Is there a bond in the 11nσ state of BH⁵⁺?

An electron in ℝ³ has H = −½Δ − 5/r_A − 1/r_B in atomic units, with A and B fixed R apart. In ξ = (r_A+r_B)/R and η = (r_B−r_A)/R, the level that becomes 11n in the united atom, 11nσ, has axial angular momentum m = 0, no node in ξ and 10 nodes in η. With its energy E(R), does W = E + 5/R have a well, or dip under its limit at infinite R?

Bounds are rounded outwards (lower ones down, upper ones up), with the well's depth rounded down and distances after "good to" up. The percentage comes from the printed numbers.

The levels 1sσ, 2pσ, … differ only in η nodes and never cross. At large R the first 10 go to A's n = 1 to 9 and B's n = 1, so 11nσ ends at −1/8 on B (in a tie B's state is lower, as it feels the larger neighbour), with n = 2 and parabolic numbers n₁ = 0, n₂ = 1. There W ≈ −1/8 − 15/R² − 30/R³ (uncertified), which attracts at long range through the n = 2 state's dipole in the field of charge 5.

With E = −2p²/R², 2r_Ar_B(H−E) is the sum of X = −∂(ξ²−1)∂ + p²(ξ²−1) − 6Rξ on ξ > 1 and Y = −∂(1−η²)∂ + p²(1−η²) − 4Rη on |η| < 1. X's lowest eigenvalue α and Y's eleventh β grow with p and cancel at the level, so 11nσ lies above a trial energy exactly when α + β > 0 there. On Laguerre and Legendre series, X and Y are diagonal plus a sum of squares. Dropping the squares beyond a cut gives exact floors under α and β, and zeroing the coefficients beyond it gives ceilings.
An uncertified scan of the curve suggests three distances, and their energies the trial value W = −0.12575, where p² = 2.5R + 0.062875R²:
R = 130, p² ≈ 1387.6: α ≥ −716 and β ≥ 718, so α + β ≥ 2.
R = 140, p² ≈ 1582.4: α ≤ −770.64 and β ≤ 770.62, so α + β ≤ −0.02.
R = 150, p² ≈ 1789.7: α ≥ −825.65 and β ≥ 825.72, so α + β ≥ 0.07.
So W is under −0.12575 at 140 but above it at 130 and 150, and has a minimum between. Shorter cuts at N Laguerre and L Legendre terms show how many that takes:
N | L | W(130) ≥ | W(140) ≤ | W(150) ≥ | well? | time
2 | 26 | −0.93437 | −0.08217 | −2.12837 | undecided | 10 ms
2 | 29 | −0.45697 | −0.09703 | −0.70966 | undecided | 10 ms
2 | 32 | −0.23022 | −0.11007 | −0.47399 | undecided | 10 ms
2 | 35 | −0.12664 | −0.11990 | −0.19889 | undecided | 10 ms
2 | 38 | −0.12664 | −0.12529 | −0.12616 | undecided | 20 ms
3 | 41 | −0.12525 | −0.12578 | −0.12569 | yes | 20 ms

Closer triples narrow it. W(134) is at least 0.00033 under W(132) and 2.5×10⁻⁵ under W(136). W(133.8) is at least 1.2×10⁻⁵ under W(133.6) and 2.6×10⁻⁶ under W(134). W(133.68) is at least 1.7×10⁻⁶ under W(133.66) and 2.6×10⁻⁷ under W(133.7). So a minimum lies within 0.02 of 133.68, where W ≤ −0.125859.

Here are more enclosures along 11nσ. The kinetic energy T, and W's slope, which the virial theorem gives as −(W+T)/R from unrounded values, are uncertified.
R | E | W + 1/8 | T | slope
80 | [−0.1717, −0.1716] | [0.0158, 0.0159] | 0.147 | −0.00048
110 | [−0.16568, −0.16567] | [0.00477, 0.00479] | 0.151 | −0.00028
134 | [−0.163169, −0.163168] | [−0.000856, −0.000854] | 0.124 | 1.3×10⁻⁵
150 | [−0.159014, −0.159013] | [−0.000681, −0.000679] | 0.124 | 9.2×10⁻⁶
170 | [−0.154940, −0.154939] | [−0.000529, −0.000527] | 0.124 | 6.3×10⁻⁶

To cover the gaps between these points, note that the product RE falls as R grows, with slope −T. So a floor under E at R keeps W ≥ −0.1265 inwards as far as (RE + 5)/(−0.1265):
E(150) ≥ −0.15902 gives RW ≥ −18.853, good to 149.04.
E(149.04) ≥ −0.15924 gives RW ≥ −18.7331296, good to 148.09.
E(148.09) ≥ −0.15947 gives RW ≥ −18.6159123, good to 147.17.
E(147.17) ≥ −0.15969 gives RW ≥ −18.5015773, good to 146.26.
E(146.26) ≥ −0.15991 gives RW ≥ −18.3884366, good to 145.37.
E(145.37) ≥ −0.16012 gives RW ≥ −18.2766444, good to 144.48.
E(144.48) ≥ −0.16035 gives RW ≥ −18.167368, good to 143.62.
E(143.62) ≥ −0.16056 gives RW ≥ −18.0596272, good to 142.77.
E(142.77) ≥ −0.16078 gives RW ≥ −17.9545606, good to 141.94.
E(141.94) ≥ −0.16099 gives RW ≥ −17.8509206, good to 141.12.
In all, 42 steps reach 0, the shortest 0.66 long at R = 134. W ≥ −0.126 takes 98 steps (1.6 s). W ≥ −0.12588 takes 223 steps (3.8 s).

So the least W for R ≤ 150 is in [−0.12588, −0.125859], a gap of 2.4% of the depth 0.000859 that comes next. 11nσ is bound by at least 0.000859 hartree (0.023 eV) against −1/8. Multiplying both charges by t, at R/t, multiplies E by t² and the repulsion by t³, so it stays bound for t < 1 + 0.000859×133.68/5, which is at least 1.022.